Bazley's bounds for Hooke's atom

Two electrons in ℝ³ have H = ½(p₁² + p₂² + r₁² + r₂²) + V in oscillator units, with V = 5/r at distance r. In atomic units that is ω = 1/25. E is the third level with relative angular momentum 2 (a singlet) and an unexcited centre of mass.

Bounds are rounded outwards (lower ones down, upper ones up). Gaps and other percentages come from the printed numbers.

Write the state as f(r) times the free r² exp(−r²/4). On f, H = 5 + K + V, and means ⟨…⟩ have the weight r⁶ exp(−r²/2). Here Krᵏ = k rᵏ − k(k + 5) rᵏ⁻², so Kr² = −14 + 2r² and Kr⁴ = −36r² + 4r⁴. ⟨Krᵏ⟩ = 0 and ⟨r⟩ = μ = (16/5)√(2/π) ≈ 2.553231 give ⟨r²⟩ = 7, ⟨r³⟩ = 8μ, ⟨r⁴⟩ = 63, ⟨r⁵⟩ = 80μ, ⟨r⁶⟩ = 693, ⟨r⁷⟩ = 960μ, ⟨r⁸⟩ = 9009 and ⟨r⁹⟩ = 13440μ.

K has eigenfunctions f₀ = 1, f₁ = 1 − (1/7)r² and f₂ = 1 − (2/7)r² + (1/63)r⁴, at 0, 2 and 4, and ⟨f₁²⟩ = ⟨1 − (2/7)r² + (1/49)r⁴⟩ = 1 − 2 + 9/7 = 2/7 and ⟨f₂²⟩ = ⟨1 − (4/7)r² + (50/441)r⁴ − (4/441)r⁶ + (1/3969)r⁸⟩ = 1 − 4 + 50/7 − 44/7 + 143/63 = 8/63. If P projects on the first n, Schwarz's inequality gives Bazley's V ≥ P(PV⁻¹P)⁻¹P. K plus this smaller operator is an n × n matrix with all other levels untouched, so its levels are lower bounds. V⁻¹ = r/5 needs
⟨f₀|r|f₀⟩ = ⟨r⟩ = μ
⟨f₀|r|f₁⟩ = ⟨r − (1/7)r³⟩ = μ − (8/7)μ = −(1/7)μ
⟨f₁|r|f₁⟩ = ⟨r − (2/7)r³ + (1/49)r⁵⟩ = μ − (16/7)μ + (80/49)μ = (17/49)μ
⟨f₀|r|f₂⟩ = ⟨r − (2/7)r³ + (1/63)r⁵⟩ = μ − (16/7)μ + (80/63)μ = −(1/63)μ
⟨f₁|r|f₂⟩ = ⟨r − (3/7)r³ + (25/441)r⁵ − (1/441)r⁷⟩ = μ − (24/7)μ + (2000/441)μ − (320/147)μ = −(31/441)μ
⟨f₂|r|f₂⟩ = ⟨r − (4/7)r³ + (50/441)r⁵ − (4/441)r⁷ + (1/3969)r⁹⟩ = μ − (32/7)μ + (4000/441)μ − (1280/147)μ + (640/189)μ = (235/1323)μ.
Normalized, V⁻¹ ≈ [[0.5106, −0.1365, −0.02275], [−0.1365, 0.6201, −0.1885], [−0.02275, −0.1885, 0.7143]], which is inverted before rounding.
For n = 3, inverting and adding K gives [[2.1082, 0.5266, 0.2061], [0.5266, 3.8849, 0.5141], [0.2061, 0.5141, 5.5422]], with third eigenvalue 5.722 < 6, so E − 5 ≥ 5.722.

Rayleigh–Ritz in the same functions gives upper bounds. Here are the bounds on E − 5, with gaps relative to V's shift of this level, about 1.77.
n | lower | upper | gap
3 | 5.722 | 6.135 | 23%
4 | 5.757 | 5.786 | 1.6%
8 | 5.7713 | 5.7738 | 0.14%
16 | 5.77293 | 5.77321 | 0.016%
32 | 5.773134 | 5.773167 | 0.0019%
The last step divides the gap by 0.016/0.0019 ≈ 8.4 ≈ 2^3.1, and 90% of the rest is the lower bound's, measured from the middle of the final enclosure. Even functions miss the cusp f′(0)/f(0) = 5/6. Inner projections and Rayleigh–Ritz on 8 powers of r, odd ones included (30 ms), give 5.77316385226 ≤ E − 5 ≤ 5.77316385245. Altogether 10.77316385226 ≤ E ≤ 10.77316385245.